Casimir inequalities for the spin-(½, 1, ½) Heisenberg double comb

Each cell n ∈ ℤ has spins aₙ, bₙ and cₙ of lengths ½, 1 and ½ (ħ = 1), and

H = Σₙ [−2 bₙ·bₙ₊₁ + 3 (aₙ·bₙ + bₙ·cₙ)].

Bound the ground-state energy per cell, e, in exact rationals by adding angular momenta.

Bounds and percentage ranges are rounded outwards (lower ends down, upper ends up). The gap and percentages come from the printed bounds.

Averaged over n, let x = ⟨bₙ·bₙ₊₁⟩ and y = ⟨aₙ·bₙ + bₙ·cₙ⟩/2, so that e = −2x + 6y. A block here is two groups of spins, with one coupling inside each and one between them. The pairs in a group of total length A add up to [A(A + 1) − Σs(s + 1)]/2, and groups of lengths A ≥ B have a scalar product in [−B(A + 1), AB]. A block's lowest level, averaged over its images under the lattice's symmetries, is a linear inequality on the means, and a linear program combines these.

Single bonds give x ≤ 1 and y ≥ −1, so e ≥ −2 − 6 = −8. Such blocks of three, four, five or six gain nothing in x and y alone.

All two-group blocks of up to six among seven consecutive spins (ordered a₁, b₁, c₁, a₂, …), with 10 unknowns, stay at −8.

From above, take products of blocks in which two groups at full length are coupled to their least total spin. The projection theorem gives the moments, and a bond between blocks has their product. Periods of 1, 2 and 3 cells were searched.
- Single spins, repeated every cell: point a₁, c₁ up and b₁ down. Then x = 1 and y = −1/2, so e ≤ −5.
- Pairs: nothing lower was found.
- Up to five spins, repeated every cell: couple a₁ + c₁ (spin 1) with b₁ to a singlet, so that, for example, ⟨a₁·b₁⟩ = −1. Then x = 0 and y = −1, so e ≤ −6.

Numerically, weighted clusters of 10 spins certify e ≥ −6.787 (0.2 s for the best cluster tried), and a matrix-product state of bond dimension 32 certifies e ≤ −6.707 (1 s). The gap between the rational bounds −8 and −6 is 2.00, about 30% of |e| ≈ 6.707. By the numerical bounds, the rational lower bound's own error is 60 to 65% of that gap.

The matrix-product state has x = 0.6188 and y = −0.9117 (uncertified). Its excess over −8 is the sum of each inequality's slack times its multiplier:

inequality | slack | multiplier | product
x ≤ 1 | 0.3812 | 2 | 0.7624
y ≥ −1 | 0.0883 | 6 | 0.5298

These products, from the rounded means, add up to 1.2922.